Ground-state bootstrap of coupled anharmonic modes

On the whole of ℝ², with ħ = 1, H = ½(p_x² + p_y²) + V and
  V = −2x² + 0.5x⁴ + 0.5y² + 0.1y⁴ − 0.1x³y.
Bound the ground energy E₀ on both sides.

Bounds, including derived ones, are rounded outwards (lower ones down, upper ones up). Widths, growth factors and percentages come from the printed numbers, and keep two significant digits.

The ground state is invariant under (x, y) → (−x, −y). The partial derivatives of V are
  V_x = 2x³ − 0.3x²y − 4x
  V_y = −0.1x³ + 0.4y³ + y
Stationarity, ⟨[H, O]⟩ = 0, gives
  O = xp_x: ⟨p_x²⟩ = 2⟨x⁴⟩ − 0.3⟨x³y⟩ − 4⟨x²⟩
  O = yp_y: ⟨p_y²⟩ = −0.1⟨x³y⟩ + 0.4⟨y⁴⟩ + ⟨y²⟩
  O = xp_y − yp_x: −0.1⟨x⁴⟩ − 2⟨x³y⟩ + 0.3⟨x²y²⟩ + 0.4⟨xy³⟩ + 5⟨xy⟩ = 0
So E₀ = ⟨ε⟩, with ε = 1.5x⁴ − 0.3x³y + 0.3y⁴ − 4x² + y².

Every state has ⟨O†O⟩ ≥ 0, and the ground state also has ⟨O†[H, O]⟩ ≥ 0, as O cannot lower its energy. For O = ∂_x + W, with a polynomial W, these are ⟨P⟩ ≥ 0 and ⟨N⟩ ≥ 0, where
  P = xV_x + W² − W_x, N = ½V_xx − 2WV_x + 0.5|∇W|², and likewise in the other variables.

From below:
  O = ∂_x + 0.3x − 0.2y: P₁ = 2x⁴ − 0.3x³y − 3.91x² − 0.12xy + 0.04y² − 0.3
  O = ∂_y − 0.2x + 1.1y: P₂ = −0.1x³y + 0.4y⁴ + 0.04x² − 0.44xy + 2.21y² − 1.1
  ε − 0.5P₁ − 0.5P₂ = 0.5x⁴ − 0.1x³y + 0.1y⁴ − 2.065x² + 0.28xy − 0.125y² + 0.7
This equals −1.6 + vᵀGv, where the positive pivots of G's Gaussian elimination show that it is a sum of squares:
  v = (y², xy, x², 1), G = [0.1, 0, −0.02, −0.0625; 0, 0.04, −0.05, 0.14; −0.02, −0.05, 0.5, −1.0325; −0.0625, 0.14, −1.0325, 2.3], pivots ≈ 0.10, 0.040, 0.43, 0.025
Hence E₀ ≥ −1.6.

From above:
  O = ∂_x + 1.1x: N₃ = −4.4x⁴ + 0.66x³y + 11.8x² − 0.3xy − 1.395
  O = ∂_y + 1.3y: N₄ = 0.26x³y − 1.04y⁴ − 2y² + 1.345
  −ε − 0.35N₃ − 0.44N₄ = 0.04x⁴ − 0.0454x³y + 0.1576y⁴ − 0.13x² + 0.105xy − 0.12y² − 0.10355
This equals −0.28 + vᵀGv:
  v = (y², xy, x², 1), G = [0.1576, 0, −0.01, −0.06; 0, 0.02, −0.0227, 0.0525; −0.01, −0.0227, 0.04, −0.065; −0.06, 0.0525, −0.065, 0.17645], pivots ≈ 0.16, 0.020, 0.014, 0.0095
Hence E₀ ≤ 0.28.

Give weight 1 to x and y and weight 2 to each momentum. Both conditions, for all O up to a total weight, and stationarity, for products of two such O, form a semidefinite program in the moments. Its least and greatest ⟨H⟩ bound E₀, and its duals are checked exactly. The width between the bounds is relative to the zero-point energy, E₀ − min V ≈ 1.73.

constraints | free moments | lower | upper | width | seconds
⟨V⟩ with position moments only | 8 | −2.0412 | none | — | 0.01
weight 2, without ⟨O†[H, O]⟩ ≥ 0 | 7 | −1.45 | none | — | 0.01
weight 2 (8 operators) | 7 | −1.45 | 0.15 | 0.92 | 0.03
weight 3 (16 operators) | 15 | −0.44 | 0.10 | 0.31 | 0.05
weight 4 (30 operators) | 24 | −0.3192 | −0.16 | 0.092 | 0.1
weight 5 (50 operators) | 39 | −0.31532 | −0.304 | 0.0065 | 0.5
weight 6 (80 operators) | 55 | −0.3151676 | −0.315151 | 9.6×10⁻⁶ | 2
weight 7 (120 operators) | 79 | −0.31516420 | −0.31516416 | 2.3×10⁻⁸ | 13

Trial states give E₀ ≤ −0.296 (Hartree product) and E₀ ≤ −0.31516412 (44 oscillator states a variable). The bootstrap's upper bound passes the first at weight 5.

With constraints left out at weight 6, each bound's distance from the opposite end of the best interval, [−0.31516420, −0.31516416], grows by the factor in brackets:

restriction | lower | upper
momenta appear in no product | −0.52 (×60000) | 0.11 (×32000)
no product of two momenta | −0.31536 (×57) | −0.237 (×5900)
⟨O†O⟩ only without momenta | −0.3151703 (×1.8) | −0.3137 (×110)
⟨O†[H, O]⟩ ≥ 0 only to weight 5, stationarity kept | −0.31532 (×45) | −0.304 (×850)
⟨O†O⟩ only to weight 5 | −0.3151696 (×1.6) | −0.31470 (×35)

The same constraints bound other means. The further columns are uncertified.

mean of | certified at weight 6 | a loose optimum at weight 2, without ⟨O†[H, O]⟩ ≥ 0 | Hartree product state
x² | [1.42052, 1.42055] | 2.078 | 1.38
y² | [0.43310, 0.43312] | 0.51 | 0.41
xy | [0.16891, 0.16893] | 0.30 | 0 within 10⁻⁴
x⁴ | [3.26109, 3.26119] | 4.329 | 3.12
p_x² | [0.72166, 0.72173] | 0.13 | 0.70

The loose optimum has ⟨x⁴⟩/⟨x²⟩² = 1.00, while the true ratio is in [1.616, 1.617]. The variance of y is at least 0.433, so the dipole sum rule makes its polarizability at least 4 × 0.433² ≥ 0.749. A Gaussian with variances 0.21 and 0.41, centred at (−1.2, −0.16), gives E₀ ≤ −0.154, above the best upper bound by 9.3% of the zero-point energy.